Slowest relaxation of a stirred mixture of 3 species

N particles react by
2A ⇌ A + B, k = 1 forward, 2 back
A + B ⇌ 2B, k = 3 forward, 6 back
A + C ⇌ B + C, k = 2 forward, 4 back
at rates k·nn′/N, or k·n(n − 1)/N for like reactants. Bound the master equation's least nonzero decay rate Δ, over all compositions, as N → ∞.

All bounds are rounded outwards (lower ones down, upper ones up). The percentage width comes from the printed bounds.

Write dp/dt = −Hp/N. Detailed balance holds at A:B:C = 2:1:1, so H is similar to a sum of positive terms hᵢⱼ, one for each pair of particles. It conserves n(C). Two particles: H = [[2,−2,0], [−2,5,−12], [0,−3,12]] on AA,AB,BB; H = [[2,−4], [−2,4]] on AC,BC; and H = 0 on any other pair. So a pair term has norm at most 15.521.

Upper bounds. The fractions obey a′ = −a² − ab − 2ac + 6b² + 4bc, b′ = a² + ab + 2ac − 6b² − 4bc, c′ = 0. Near an equilibrium, linear observables are eigenfunctions up to an error of order 1/√N, so each nonzero eigenvalue x of the linearized dynamics is at least Δ. Among the species present, its matrix is minus the Jacobian. For absent species it is instead minus the rate matrix of one such particle in that background, which counts as lost when a reaction leaves two of them. A search for equilibria with low x gave these examples. By composition A:B:C,
0:0:1 has [[2,−4,0], [−2,4,0], [0,0,0]], x²(x − 6) = 0, so Δ ≤ 6.
2:1:0 has [[5,−10,0], [−5,10,0], [0,0,0]]/3, x²(x − 5) = 0, so Δ ≤ 5.
12:6:1 has [[32,−64,0], [−32,64,0], [0,0,0]]/19, x²(19x − 96) = 0, so Δ ≤ 96/19.
2:1:1 has [[7,−14,0], [−7,14,0], [0,0,0]]/4, x²(4x − 21) = 0, so Δ ≤ 21/4.
2:1:2 has [[9,−18,0], [−9,18,0], [0,0,0]]/5, x²(5x − 27) = 0, so Δ ≤ 27/5.

Lower bounds. H² sums products of pair terms that coincide (≥ 0), share one particle (T) or are disjoint (R ≥ 0). If T + tR ≥ κH for n particles and some fixed t, averaging over the n-subsets of N particles gives T + tR(n − 3)/(N − 3) ≥ κH(N − 2)/(n − 2). For large N the left side is at most H², so Δ ≥ κ/(n − 2). For n = 3, κ is the least generalized eigenvalue away from the zero mode. On the classes of connected states on which H acts:
AAA,AAB,ABB,BBB: H = [[6,−4,0,0], [−6,12,−16,0], [0,−8,22,−36], [0,0,−6,36]], T = [[36,−44,40,0], [−66,158,−312,504], [30,−156,518,−1476], [0,42,−246,972]], 4κ³ − 179κ² + 1855κ − 4500 = 0, κ = 3.539
AAC,ABC,BBC: H = [[6,−6,0], [−6,11,−20], [0,−5,20]], T = [[40,−64,96], [−64,156,−368], [24,−92,272]], 15κ² − 304κ + 1072 = 0, κ = 4.546
ACC,BCC: H = [[4,−8], [−4,8]], T = [[24,−48], [−24,48]], κ = 6
So Δ ≥ 3.53.
For n = 4, t = 1, κ is the least generalized eigenvalue away from the zero mode. On the classes of connected states on which H acts:
AAAA,AAAB,AABB,ABBB,BBBB: H = [[12,−6,0,0,0], [−12,21,−20,0,0], [0,−15,34,−42,0], [0,0,−14,51,−72], [0,0,0,−9,72]], T + R = [[168,−156,96,0,0], [−312,594,−840,768,0], [144,−630,1596,−2916,2880], [0,192,−972,3102,−7632], [0,0,120,−954,4752]], κ = 7.510
AAAC,AABC,ABBC,BBBC: H = [[12,−8,0,0], [−12,20,−24,0], [0,−12,32,−48], [0,0,−8,48]], T + R = [[180,−204,168,0], [−306,598,−968,1080], [126,−484,1326,−3156], [0,90,−526,2076]], 24κ³ − 2018κ² + 45871κ − 265182 = 0, κ = 8.891
AACC,ABCC,BBCC: H = [[10,−10,0], [−10,17,−28], [0,−7,28]], T + R = [[144,−208,256], [−208,448,−960], [64,−240,704]], 35κ² − 1384κ + 10624 = 0, κ = 10.42
ACCC,BCCC: H = [[6,−12], [−6,12]], T + R = [[72,−144], [−72,144]], κ = 12
So Δ ≥ 3.75.

Lower bounds on Δ as n grows. Knabe's version uses only the n-particle gap ε and the pair term's norm, and the other columns are κ/(n − 2):
n | largest matrix | gap ε of H ≥ | Knabe (ε − 15.521)/(n − 2) | t = 0 | t = 1 | t = 100 | seconds
3 | 4 | 7.64 | none | 3.53 | 3.53 | 3.53 | 0.03
4 | 5 | 12.19 | none | 3.54 | 3.75 | 4.929 | 0.04
5 | 6 | 16.95 | 0.476 | 3.54 | 3.92 | 4.965 | 0.04
7 | 8 | 26.77 | 2.2498 | 3.55 | 4.16 | 4.983 | 0.06
10 | 11 | 41.71 | 3.27 | 3.55 | 4.38 | 4.9905 | 0.07
15 | 16 | 66.72 | 3.93 | 3.55 | 4.58 | 4.9945 | 0.1
25 | 26 | 116.7 | 4.39 | 3.55 | 4.74 | 4.9970 | 0.2

So 4.9970 ≤ Δ ≤ 5, a width of 0.060% of the upper bound. A worst state (uncertified) at n = 25, t = 100 has mean composition 65:35:≈0%, against 67:33:0% for the best equilibrium above.